C₂¹⁰⁺ at a bond length of 0.4, lowest ³Σu⁺ state: a two-sided bound from Temple's inequality, with a James–Coolidge function

Electrons 1 and 2 move around two fixed nuclei on the z axis: A, of charge 6, at z = −0.2, and B, of charge 6, at z = 0.2. Electron 1's distances from them are a₁ and b₁, electron 2's are a₂ and b₂, u is the distance between the electrons, and ∇ acts on the coordinates of both. E is the lowest level that is unchanged by rotations about the axis and by reflections in planes through it, is odd in z, and is antisymmetric in 1 and 2. In atomic units, without the constant Coulomb energy between A and B,
  H = −∇²/2 + V, with V = −6/a₁ − 6/a₂ − 6/b₁ − 6/b₂ + 1/u.
The task is to bound E from both sides, without a basis set. Proved bounds are rounded outwards at each step, starting from unrounded values, and the window comes from the printed bounds.

Use the prolate spheroidal coordinates λ₁ = (a₁ + b₁)/0.4 and μ₁ = (a₁ − b₁)/0.4, let p₁ = λ₁² − μ₁², and likewise for electron 2, so that V = 1/u − 60λ₁/p₁ − 60λ₂/p₂. The state is a function of λ₁, μ₁, λ₂, μ₂ and u that is antisymmetric in 1 and 2, and odd when μ₁ and μ₂ both change sign. With Δ = ∇²,
  |∇λ₁|² = 25(λ₁² − 1)/p₁, |∇μ₁|² = 25(1 − μ₁²)/p₁, |∇u|² = 2, Δλ₁ = 50λ₁/p₁, Δμ₁ = −50μ₁/p₁, Δu = 4/u,
  ∇λ₁·∇u = (λ₁(p₁ − λ₂² − μ₂² + 25u²) + 2λ₂μ₁μ₂)/(2up₁),
  ∇μ₁·∇u = −(μ₁(−p₁ − λ₂² − μ₂² + 25u²) + 2λ₁λ₂μ₂)/(2up₁),
and likewise with 1 and 2 exchanged. The other products of gradients are 0.

Let E₁ be the next level among states of this form. On these states (H − E)(H − E₁) ≥ 0, as no level lies between. For a trial state with mean ⟨H⟩ < E₁ and variance σ² = ⟨H²⟩ − ⟨H⟩², that gives
  ⟨H⟩ − σ²/(E₁ − ⟨H⟩) ≤ E ≤ ⟨H⟩ (Temple's inequality).
E₁ may be replaced by a proved lower bound that is still above ⟨H⟩, but not by a variational estimate, which is too high. So first bound E₁ from below.

Leaving out the repulsion can only lower each level, and leaves sums of two orbital energies. The two orbitals have opposite angular momenta about the axis, and a larger angular momentum costs more. The lowest such state of this form is 1σg1σu, and every other is at least as high as 1σg2σu, 2σg1σu or 1πu1πg.

To bound the orbital energies from below, let T = (k² − ∇²)/2 for one electron, and let −U be its attraction to the nuclei. By the Birman–Schwinger principle, it has as many levels below −k²/2 as kT⁻¹U has eigenvalues above k. For one nucleus of charge Z, that operator's eigenvalues are Z/n, and its eigenfunctions are the Sturmians of shell n, which are hydrogen-like orbitals that all have the exponent k. Keep the shells n ≤ N on each nucleus, and raise its other eigenvalues to Z/(N + 1). The result is the constant 12/(N + 1) plus an operator of finite rank, whose eigenvalues come from the Sturmians' overlaps, such as (1 + kR) exp(−kR) for two 1s Sturmians a distance R apart. Solving for k, separately for each parity in x, y and z, gives these lower bounds:
  orbital | N = 1 | N = 2 | N = 3
  1σg | −43.62 | −38.27 | −37.22
  2σg | −18.01 | −13.95 | −12.86
  1σu | −36.72 | −28.38 | −26.29
  1πu | −18.01 | −15.30 | −14.93
  2σu | −18.01 | −11.82 | −10.29
  1πg | −18.01 | −9.43 | −8.43
Those for N = 3 were verified in interval arithmetic. They give −47.51 for 1σg2σu, −39.15 for 2σg1σu and −23.36 for 1πu1πg, which proves E₁ ≥ −47.51.

Now take ψ = P exp(−S), with P a polynomial and S = α(λ₁ + λ₂). Then
  Hψ = (WP + ∇S·∇P − ΔP/2) exp(−S), with W = V + ΔS/2 − |∇S|²/2.
If every term of P has a factor 1 + u/2 or u², the term P/u cancels from Hψ, which simplifies the integrals, though a triplet's exact cusp would need 1 + u/4. The variance is the mean square of Hψ/ψ − ⟨H⟩, the deviation of the local energy. The tables of regions show where that is large, but do not steer the search. Each round screens the unused terms in a fixed list of 48, with rough integrals and exponents. It shortlists the three that look best and, at random, up to three that look poorer, optimizes these more accurately, and keeps whichever gives the least σ². From round 4 on, it also keeps the runner-up, not counting near-ties, if that cuts σ² by a further 12% or so. For each state that is kept, P is optimized again after S is rounded. These rounds are only computed, and the last state is then treated rigorously.

Start with S = 1.3(λ₁ + λ₂) and P = (1 + u/2)(μ₁ − μ₂).
Then ⟨H⟩ ≈ −57.3 and σ² ≈ 150. Temple's correction is about 150/9.8 ≈ 15.

Round 1. Of five regions, which may overlap, these have the largest shares of the variance:
  region | probability | share of σ² | mean deviation there
  an electron within 0.05 of a nucleus | 4% | 55% | −19
  μ₁μ₂ > 0.4 | 1% | 26% | 3
  μ₁μ₂ < −0.4 | 36% | 46% | −7
With the parameters that minimize σ² for each shortlisted term:
  term | its coefficient | ⟨H⟩ | σ²
  (1 + u/2)(λ₁μ₁²μ₂ − λ₂μ₁μ₂²) | −0.44 | −57.44 | 110
  u²(μ₁³ − μ₂³) | 1.2 | −57.69 | 108
  (1 + u/2)(μ₁⁴μ₂ − μ₁μ₂⁴) | −0.38 | −57.91 | 74.8
  (1 + u/2)(λ₁²μ₁ − λ₂²μ₂) | 0.24 | −57.92 | 126
  (1 + u/2)(λ₂μ₁²μ₂ − λ₁μ₁μ₂²) | −0.39 | −58.26 | 57.1
One more, within 2% of the best, is left out of the table.
Keep (1 + u/2)(λ₂μ₁²μ₂ − λ₁μ₁μ₂²). Rounded, S = 1.4(λ₁ + λ₂) and P = (1 + u/2)(μ₁ − μ₂ − 0.4(λ₂μ₁²μ₂ − λ₁μ₁μ₂²)).
Then ⟨H⟩ ≈ −58.23 and σ² ≈ 58. Temple's correction is about 58/11 ≈ 5.3.

Round 2. Of five regions, which may overlap, these have the largest shares of the variance:
  region | probability | share of σ² | mean deviation there
  an electron within 0.05 of a nucleus | 6% | 22% | −5
  μ₁μ₂ > 0.4 | under 0.5% | 10% | −23
  μ₁μ₂ < −0.4 | 48% | 25% | within ±0.5
With the parameters that minimize σ² for each shortlisted term:
  term | its coefficient | ⟨H⟩ | σ²
  (1 + u/2)(λ₁μ₁³ − λ₂μ₂³) | 0.21 | −58.63 | 29.4
  (1 + u/2)(λ₁²μ₁³ − λ₂²μ₂³) | 0.17 | −58.77 | 21.3
  u²(λ₁μ₁²μ₂ − λ₂μ₁μ₂²) | no gain (meaning under about 1%)
  (1 + u/2)(λ₁²μ₁ − λ₂²μ₂) | 0.20 | −58.87 | 27.6
Keep (1 + u/2)(λ₁²μ₁³ − λ₂²μ₂³). Rounded, S = 1.5(λ₁ + λ₂) and P = (1 + u/2)(μ₁ − μ₂ − 0.5(λ₂μ₁²μ₂ − λ₁μ₁μ₂²) + 0.17(λ₁²μ₁³ − λ₂²μ₂³)).
Then ⟨H⟩ ≈ −58.74 and σ² ≈ 22. Temple's correction is about 22/11 ≈ 2.0.

Round 3. Of five regions, which may overlap, these have the largest shares of the variance:
  region | probability | share of σ² | mean deviation there
  an electron within 0.05 of a nucleus | 5% | 24% | −1
  an electron over 0.5 from both nuclei | 7% | 10% | 2
  μ₁μ₂ < −0.4 | 49% | 31% | 1.1
With the parameters that minimize σ² for each shortlisted term:
  term | its coefficient | ⟨H⟩ | σ²
  (1 + u/2)(λ₂μ₁ − λ₁μ₂) | −0.14 | −58.84 | 18.9
  u²(μ₁ − μ₂) | no gain
  (1 + u/2)(λ₁²μ₁ − λ₂²μ₂) | 0.14 | −58.97 | 11.6
  (1 + u/2)(λ₁²λ₂μ₁ − λ₁λ₂²μ₂) | 0.16 | −58.96 | 12.5
  (1 + u/2)(λ₁μ₁ − λ₂μ₂) | 0.43 | −58.97 | 11.3
  u³(λ₂μ₁ − λ₁μ₂) | −0.17 | −58.80 | 20.6
Keep (1 + u/2)(λ₁μ₁ − λ₂μ₂). Rounded, S = 1.6(λ₁ + λ₂) and P = (1 + u/2)(μ₁ − μ₂ − 0.7(λ₂μ₁²μ₂ − λ₁μ₁μ₂²) + 0.2(λ₁²μ₁³ − λ₂²μ₂³) + 0.4(λ₁μ₁ − λ₂μ₂)).
Then ⟨H⟩ ≈ −58.98 and σ² ≈ 12. Temple's correction is about 12/11 ≈ 1.1.

Round 4. Of five regions, which may overlap, these have the largest shares of the variance:
  region | probability | share of σ² | mean deviation there
  an electron within 0.05 of a nucleus | 6% | 39% | −3
  μ₁μ₂ > 0.4 | 2% | 9% | 2
  μ₁μ₂ < −0.4 | 46% | 43% | 0.3
With the parameters that minimize σ² for each shortlisted term:
  term | its coefficient | ⟨H⟩ | σ²
  (1 + u/2)(μ₁⁴μ₂ − μ₁μ₂⁴) | −0.20 | −58.99 | 8.67
  (1 + u/2)(λ₂μ₁ − λ₁μ₂) | 0.15 | −58.97 | 11.0
  (1 + u/2)(μ₁⁴μ₂³ − μ₁³μ₂⁴) | −0.29 | −59.00 | 6.38
  (1 + u/2)(μ₁³ − μ₂³) | 0.39 | −59.02 | 6.34
  (1 + u/2)(μ₁³μ₂² − μ₁²μ₂³) | 0.36 | −59.01 | 6.20
  (1 + u/2)(λ₁λ₂μ₁ − λ₁λ₂μ₂) | 0.20 | −58.96 | 10.3
The table's best two together give σ² ≈ 3.97.
Keep (1 + u/2)(μ₁³μ₂² − μ₁²μ₂³) and (1 + u/2)(μ₁³ − μ₂³). Rounded, S = 1.6(λ₁ + λ₂) and P = (1 + u/2)(μ₁ − μ₂ − (λ₂μ₁²μ₂ − λ₁μ₁μ₂²) + 0.1(λ₁²μ₁³ − λ₂²μ₂³) + 1.1(λ₁μ₁ − λ₂μ₂) + 0.4(μ₁³μ₂² − μ₁²μ₂³) + 0.3(μ₁³ − μ₂³)).
Then ⟨H⟩ ≈ −59.03 and σ² ≈ 4.1. Temple's correction is about 4.1/12 ≈ 0.34.

Round 5. Of five regions, which may overlap, these have the largest shares of the variance:
  region | probability | share of σ² | mean deviation there
  u < 0.2 | 1% | 21% | −1
  an electron within 0.05 of a nucleus | 6% | 18% | 0.3
  μ₁μ₂ > 0.4 | 2% | 31% | 2
With the parameters that minimize σ² for each shortlisted term:
  term | its coefficient | ⟨H⟩ | σ²
  (1 + u/2)(λ₁μ₁⁴μ₂ − λ₂μ₁μ₂⁴) | −0.20 | −59.03 | 2.61
  u²(μ₁³μ₂² − μ₁²μ₂³) | 0.29 | −59.03 | 3.93
  (1 + u/2)(λ₂μ₁⁴μ₂ − λ₁μ₁μ₂⁴) | −0.14 | −59.04 | 2.54
  u³(μ₁²μ₂ − μ₁μ₂²) | 0.71 | −59.04 | 3.83
  (1 + u/2)(μ₁⁴μ₂ − μ₁μ₂⁴) | −0.25 | −59.04 | 2.15
Keep (1 + u/2)(μ₁⁴μ₂ − μ₁μ₂⁴). Rounded, S = 1.58(λ₁ + λ₂) and P = (1 + u/2)(μ₁ − μ₂ − 0.8(λ₂μ₁²μ₂ − λ₁μ₁μ₂²) + 0.09(λ₁²μ₁³ − λ₂²μ₂³) + λ₁μ₁ − λ₂μ₂ + 0.3(μ₁³μ₂² − μ₁²μ₂³) + 0.28(μ₁³ − μ₂³) − 0.2(μ₁⁴μ₂ − μ₁μ₂⁴)).
Then ⟨H⟩ ≈ −59.04 and σ² ≈ 2.2. Temple's correction is about 2.2/12 ≈ 0.18.

Round 6. With the parameters that minimize σ² for each shortlisted term:
  term | its coefficient | ⟨H⟩ | σ²
  u³(μ₁ − μ₂) | −1.3 | −59.05 | 1.36
  u²(μ₁ − μ₂) | −1.1 | −59.06 | 1.21
  u²(λ₂μ₁ − λ₁μ₂) | −0.40 | −59.06 | 1.48
  (1 + u/2)(λ₂μ₁ − λ₁μ₂) | −0.070 | −59.04 | 2.09
Keep u²(μ₁ − μ₂). Rounded, S = 1.54(λ₁ + λ₂) and P = (1 + u/2)(μ₁ − μ₂ − 0.8(λ₂μ₁²μ₂ − λ₁μ₁μ₂²) + 0.075(λ₁²μ₁³ − λ₂²μ₂³) + 0.94(λ₁μ₁ − λ₂μ₂) + 0.27(μ₁³μ₂² − μ₁²μ₂³) + 0.3(μ₁³ − μ₂³) − 0.25(μ₁⁴μ₂ − μ₁μ₂⁴)) − 1.2u²(μ₁ − μ₂).
Then ⟨H⟩ ≈ −59.06 and σ² ≈ 1.2. Temple's correction is about 1.2/12 ≈ 0.10.

Round 7. Of five regions, which may overlap, these have the largest shares of the variance:
  region | probability | share of σ² | mean deviation there
  an electron within 0.05 of a nucleus | 6% | 16% | 0.1
  μ₁μ₂ > 0.4 | 2% | 29% | −0.9
  μ₁μ₂ < −0.4 | 46% | 20% | 0.1
With the parameters that minimize σ² for each shortlisted term:
  term | its coefficient | ⟨H⟩ | σ²
  u²(λ₂μ₁²μ₂ − λ₁μ₁μ₂²) | 0.34 | −59.061 | 0.927
  u³(λ₁μ₁ − λ₂μ₂) | −0.088 | −59.058 | 1.19
  (1 + u/2)(μ₁²μ₂ − μ₁μ₂²) | −0.32 | −59.060 | 0.850
  u³(μ₁²μ₂ − μ₁μ₂²) | 0.74 | −59.061 | 1.01
  (1 + u/2)(λ₁²λ₂μ₁ − λ₁λ₂²μ₂) | 0.013 | −59.058 | 1.17
Keep (1 + u/2)(μ₁²μ₂ − μ₁μ₂²). Rounded, S = 1.53(λ₁ + λ₂) and P = (1 + u/2)(μ₁ − μ₂ − 0.7(λ₂μ₁²μ₂ − λ₁μ₁μ₂²) + 0.07(λ₁²μ₁³ − λ₂²μ₂³) + λ₁μ₁ − λ₂μ₂ + 0.2(μ₁³μ₂² − μ₁²μ₂³) + 0.34(μ₁³ − μ₂³) − 0.22(μ₁⁴μ₂ − μ₁μ₂⁴) − 0.3(μ₁²μ₂ − μ₁μ₂²)) − 1.4u²(μ₁ − μ₂).
Then ⟨H⟩ ≈ −59.060 and σ² ≈ 0.88. Temple's correction is about 0.88/12 ≈ 0.073.

Round 8. With the parameters that minimize σ² for each shortlisted term:
  term | its coefficient | ⟨H⟩ | σ²
  (1 + u/2)(λ₁λ₂²μ₁ − λ₁²λ₂μ₂) | −0.012 | −59.063 | 0.777
  u²(λ₂μ₁³ − λ₁μ₂³) | no gain
Two more, within 2% of the best, are left out of the table.
Keep (1 + u/2)(λ₁λ₂²μ₁ − λ₁²λ₂μ₂). Rounded, S = 1.52(λ₁ + λ₂) and P = (1 + u/2)(μ₁ − μ₂ − 0.68(λ₂μ₁²μ₂ − λ₁μ₁μ₂²) + 0.06(λ₁²μ₁³ − λ₂²μ₂³) + λ₁μ₁ − λ₂μ₂ + 0.2(μ₁³μ₂² − μ₁²μ₂³) + 0.34(μ₁³ − μ₂³) − 0.22(μ₁⁴μ₂ − μ₁μ₂⁴) − 0.32(μ₁²μ₂ − μ₁μ₂²) − 0.011(λ₁λ₂²μ₁ − λ₁²λ₂μ₂)) − 1.3u²(μ₁ − μ₂).
Then ⟨H⟩ ≈ −59.063 and σ² ≈ 0.80. Temple's correction is about 0.80/12 ≈ 0.067.

Round 9. Of five regions, which may overlap, these have the largest shares of the variance:
  region | probability | share of σ² | mean deviation there
  u < 0.2 | 1% | 21% | −1.4
  an electron within 0.05 of a nucleus | 6% | 17% | −0.3
  μ₁μ₂ > 0.4 | 2% | 44% | −2.3
With the parameters that minimize σ² for each shortlisted term:
  term | its coefficient | ⟨H⟩ | σ²
  (1 + u/2)(λ₂μ₁³μ₂² − λ₁μ₁²μ₂³) | −0.11 | −59.067 | 0.635
  u²(λ₂μ₁³ − λ₁μ₂³) | −0.046 | −59.064 | 0.754
  u²(μ₁³ − μ₂³) | −0.21 | −59.065 | 0.738
  u²(λ₁μ₁³ − λ₂μ₂³) | −0.20 | −59.065 | 0.702
  u²(λ₂μ₁²μ₂ − λ₁μ₁μ₂²) | 0.21 | −59.065 | 0.698
  u²(λ₂²μ₁ − λ₁²μ₂) | 0.037 | −59.064 | 0.732
Keep (1 + u/2)(λ₂μ₁³μ₂² − λ₁μ₁²μ₂³). Rounded, S = 1.5(λ₁ + λ₂) and P = (1 + u/2)(μ₁ − μ₂ − 0.62(λ₂μ₁²μ₂ − λ₁μ₁μ₂²) + 0.06(λ₁²μ₁³ − λ₂²μ₂³) + 0.93(λ₁μ₁ − λ₂μ₂) + 0.38(μ₁³μ₂² − μ₁²μ₂³) + 0.33(μ₁³ − μ₂³) − 0.2(μ₁⁴μ₂ − μ₁μ₂⁴) − 0.32(μ₁²μ₂ − μ₁μ₂²) − 0.02(λ₁λ₂²μ₁ − λ₁²λ₂μ₂) − 0.11(λ₂μ₁³μ₂² − λ₁μ₁²μ₂³)) − 1.3u²(μ₁ − μ₂).
Then ⟨H⟩ ≈ −59.067 and σ² ≈ 0.66. Temple's correction is about 0.66/12 ≈ 0.055.

Round 10. With the parameters that minimize σ² for each shortlisted term:
  term | its coefficient | ⟨H⟩ | σ²
  (1 + u/2)(λ₁λ₂μ₁²μ₂ − λ₁λ₂μ₁μ₂²) | 0.030 | −59.067 | 0.615
  u²(λ₂μ₁ − λ₁μ₂) | 0.30 | −59.068 | 0.523
  u²(λ₂²μ₁ − λ₁²μ₂) | 0.048 | −59.068 | 0.548
  (1 + u/2)(λ₂μ₁⁴μ₂ − λ₁μ₁μ₂⁴) | −0.074 | −59.067 | 0.570
  (1 + u/2)(λ₁³μ₁ − λ₂³μ₂) | no gain
Keep u²(λ₂μ₁ − λ₁μ₂). Rounded, S = 1.5(λ₁ + λ₂) and P = (1 + u/2)(μ₁ − μ₂ − 0.6(λ₂μ₁²μ₂ − λ₁μ₁μ₂²) + 0.06(λ₁²μ₁³ − λ₂²μ₂³) + 0.98(λ₁μ₁ − λ₂μ₂) + 0.4(μ₁³μ₂² − μ₁²μ₂³) + 0.34(μ₁³ − μ₂³) − 0.21(μ₁⁴μ₂ − μ₁μ₂⁴) − 0.4(μ₁²μ₂ − μ₁μ₂²) − 0.026(λ₁λ₂²μ₁ − λ₁²λ₂μ₂) − 0.12(λ₂μ₁³μ₂² − λ₁μ₁²μ₂³)) − 1.9u²(μ₁ − μ₂) + 0.3u²(λ₂μ₁ − λ₁μ₂).
Then ⟨H⟩ ≈ −59.068 and σ² ≈ 0.54. Temple's correction is about 0.54/12 ≈ 0.045.

Round 11. Of five regions, which may overlap, these have the largest shares of the variance:
  region | probability | share of σ² | mean deviation there
  an electron within 0.05 of a nucleus | 5% | 24% | 0.1
  μ₁μ₂ > 0.4 | 2% | 27% | −1.1
  μ₁μ₂ < −0.4 | 45% | 27% | 0.1
With the parameters that minimize σ² for each shortlisted term:
  term | its coefficient | ⟨H⟩ | σ²
  u²(μ₁⁴μ₂ − μ₁μ₂⁴) | −0.30 | −59.068 | 0.484
  (1 + u/2)(λ₂²μ₁³ − λ₁²μ₂³) | −0.0083 | −59.068 | 0.484
  (1 + u/2)(λ₂μ₁⁴μ₂ − λ₁μ₁μ₂⁴) | −0.082 | −59.069 | 0.444
  (1 + u/2)(λ₁λ₂μ₁ − λ₁λ₂μ₂) | 0.081 | −59.068 | 0.483
Keep (1 + u/2)(λ₂μ₁⁴μ₂ − λ₁μ₁μ₂⁴). Rounded, S = 1.5(λ₁ + λ₂) and P = (1 + u/2)(μ₁ − μ₂ − 0.53(λ₂μ₁²μ₂ − λ₁μ₁μ₂²) + 0.06(λ₁²μ₁³ − λ₂²μ₂³) + λ₁μ₁ − λ₂μ₂ + 0.4(μ₁³μ₂² − μ₁²μ₂³) + 0.35(μ₁³ − μ₂³) − 0.08(μ₁⁴μ₂ − μ₁μ₂⁴) − 0.53(μ₁²μ₂ − μ₁μ₂²) − 0.027(λ₁λ₂²μ₁ − λ₁²λ₂μ₂) − 0.13(λ₂μ₁³μ₂² − λ₁μ₁²μ₂³) − 0.08(λ₂μ₁⁴μ₂ − λ₁μ₁μ₂⁴)) − 1.9u²(μ₁ − μ₂) + 0.3u²(λ₂μ₁ − λ₁μ₂).
Then ⟨H⟩ ≈ −59.069 and σ² ≈ 0.46. Temple's correction is about 0.46/12 ≈ 0.038.

Round 12. With the parameters that minimize σ² for each shortlisted term:
  term | its coefficient | ⟨H⟩ | σ²
  (1 + u/2)(λ₂²μ₁³ − λ₁²μ₂³) | −0.0089 | −59.069 | 0.401
  (1 + u/2)(λ₁λ₂μ₁²μ₂ − λ₁λ₂μ₁μ₂²) | 0.028 | −59.069 | 0.427
  u²(λ₁μ₁³ − λ₂μ₂³) | −0.17 | −59.069 | 0.393
  (1 + u/2)(λ₂³μ₁ − λ₁³μ₂) | −0.0021 | −59.069 | 0.436
  (1 + u/2)(λ₁μ₁³μ₂² − λ₂μ₁²μ₂³) | 0.10 | −59.069 | 0.408
Keep u²(λ₁μ₁³ − λ₂μ₂³). Rounded, S = 1.49(λ₁ + λ₂) and P = (1 + u/2)(μ₁ − μ₂ − 0.5(λ₂μ₁²μ₂ − λ₁μ₁μ₂²) + 0.07(λ₁²μ₁³ − λ₂²μ₂³) + 0.96(λ₁μ₁ − λ₂μ₂) + 0.4(μ₁³μ₂² − μ₁²μ₂³) + 0.34(μ₁³ − μ₂³) − 0.08(μ₁⁴μ₂ − μ₁μ₂⁴) − 0.53(μ₁²μ₂ − μ₁μ₂²) − 0.03(λ₁λ₂²μ₁ − λ₁²λ₂μ₂) − 0.12(λ₂μ₁³μ₂² − λ₁μ₁²μ₂³) − 0.09(λ₂μ₁⁴μ₂ − λ₁μ₁μ₂⁴)) − 1.9u²(μ₁ − μ₂) + 0.34u²(λ₂μ₁ − λ₁μ₂) − 0.17u²(λ₁μ₁³ − λ₂μ₂³).
Then ⟨H⟩ ≈ −59.070 and σ² ≈ 0.41. Temple's correction is about 0.41/12 ≈ 0.034.
One more round still finds a gain, but only 12 rounds were planned, so stop here.

For the last state kept, Neumann's expansion of 1/u reduces the integrals to one dimension, where they were enclosed in interval arithmetic. One term of (Hψ)² has a factor 1/u², which that expansion can't treat. It is the square of a vector's component along the line between the electrons, and where they are close it was bounded by the whole vector's square, which adds a little to the variance. The result is ⟨H⟩ ≈ −59.06978 and σ² ≤ 0.427. Temple's correction is at most 0.427/11.5 ≤ 0.0372, which proves −59.1070 ≤ E ≤ −59.0697, a window of 0.037.